Testing the largest local energy for a quadratic-plus-sextic potential in three dimensions

(a) A particle in three dimensions has H = −∇² + V with V = 4r⁶ − r²/2 (ħ²/2m = 1). E₀ is its lowest energy with angular momentum ℓ = 2. Writing ψ = r²Yf(r), with Y a spherical harmonic, makes f a radial function in 7 dimensions, with ∇²f = f″ + 6f′/r and weight r⁶. Let φ > 0 stand for f and have −φ′/φ = W, where W = 4r³ − r. Prove or refute the claim E₀ ≤ sup Hφ/φ.
(b) As in (a), with V = 4r⁶ − 4r² and W = 3r³ − r.

Bounds are rounded outwards (lower ones down, upper ones up). Gaps and percentages come from the rounded numbers as printed.

(a) The local energy is U = Hφ/φ = V + div W − W², where div W = W′ + 6W/r. Here
  div W = 36r² − 7 and W² = 16r⁶ − 8r⁴ + r²
  U = −12r⁶ + 8r⁴ + 69r²/2 − 7
  101/4 − U = 12r⁶ − 8r⁴ − 69r²/2 + 129/4 = 12r²(r² − 5/4)² + 22(r² − 213/176)² + 39/1408 ≥ 0
so sup U ≤ 101/4 < 25.3. As φ = e^(r²/2 − r⁴) decays, its energy is an average of U, and the claim is true.

The other half of Barta's inequality, E₀ ≥ inf U, holds for any other W too, and needs no decay. With W = ar, U = 4r⁶ − (a² + 1/2)r² + 7a, and inf U is largest near a = 3.44. For W = 3r,
  div W = 21 and W² = 9r²
  U = 4r⁶ − 19r²/2 + 21
  U − 61/4 = 4r⁶ − 19r²/2 + 23/4 = 4r²(r² − 1)² + 8(r² − 27/32)² + 7/128 ≥ 0
so E₀ ≥ 61/4 > 15.2.

Upper bound. The state f = e^(−ar²/2) has ⟨rⁿ⁺²⟩/⟨rⁿ⟩ = (n + 7)/(2a), and kinetic energy 7a/2. So ⟨H⟩ = 7a/2 + 693/(2a³) − 7/(4a), which has a minimum near a = 4.12, and a = 4 gives E₀ ≤ 14 + 693/128 − 7/16 = 2429/128 < 19.0.

So 15.2 ≤ E₀ ≤ 19.0, a gap of 21% of the height above the bottom of the well (18.5). Numerically (uncertified) E₀ ≈ 18.44. On the same scale the lower bound misses it by 18%, and the upper bounds 25.3 and 19.0 by 37% and 3.0%.

(b) Here
  div W = 27r² − 7 and W² = 9r⁶ − 6r⁴ + r²
  U = −5r⁶ + 6r⁴ + 22r² − 7
  93/4 − U = 5r⁶ − 6r⁴ − 22r² + 121/4 = (r² − 5/3)²(5r² + 215/21) + (3/7)(r² − 37/18)² ≥ 0
so sup U ≤ 93/4 = 23.25. As φ = e^(r²/2 − 3r⁴/4) decays, its energy is an average of U, and the claim is true.

With W = br³ + ar, U = (4 − b²)r⁶ − 2abr⁴ + (−a² + 9b − 4)r² + 7a, and inf U is largest near a = 2.11 and b = 1.31. For W = 5r³/4 + 17r/8,
  div W = 45r²/4 + 119/8 and W² = 25r⁶/16 + 85r⁴/16 + 289r²/64
  U = 39r⁶/16 − 85r⁴/16 + 175r²/64 + 119/8
  U − 117/8 = 39r⁶/16 − 85r⁴/16 + 175r²/64 + 1/4 = (39/16)r²(r² − 7/6)² + (3/8)(r² − 7/9)² + 5/216 ≥ 0
so E₀ ≥ 117/8 > 14.62.

Upper bound. The state f = e^(−ar²/2) has ⟨rⁿ⁺²⟩/⟨rⁿ⟩ = (n + 7)/(2a), and kinetic energy 7a/2. So ⟨H⟩ = 7a/2 + 693/(2a³) − 14/a, which has a minimum near a = 3.92, and a = 4 gives E₀ ≤ 14 + 693/128 − 7/2 = 2037/128 < 15.92.

So 14.62 ≤ E₀ ≤ 15.92, a gap of 7.7% of the height above the bottom of the well (16.8). Numerically (uncertified) E₀ ≈ 15.214. On the same scale the lower bound misses it by 3.5%, and the upper bounds 23.25 and 15.92 by 48% and 4.2%.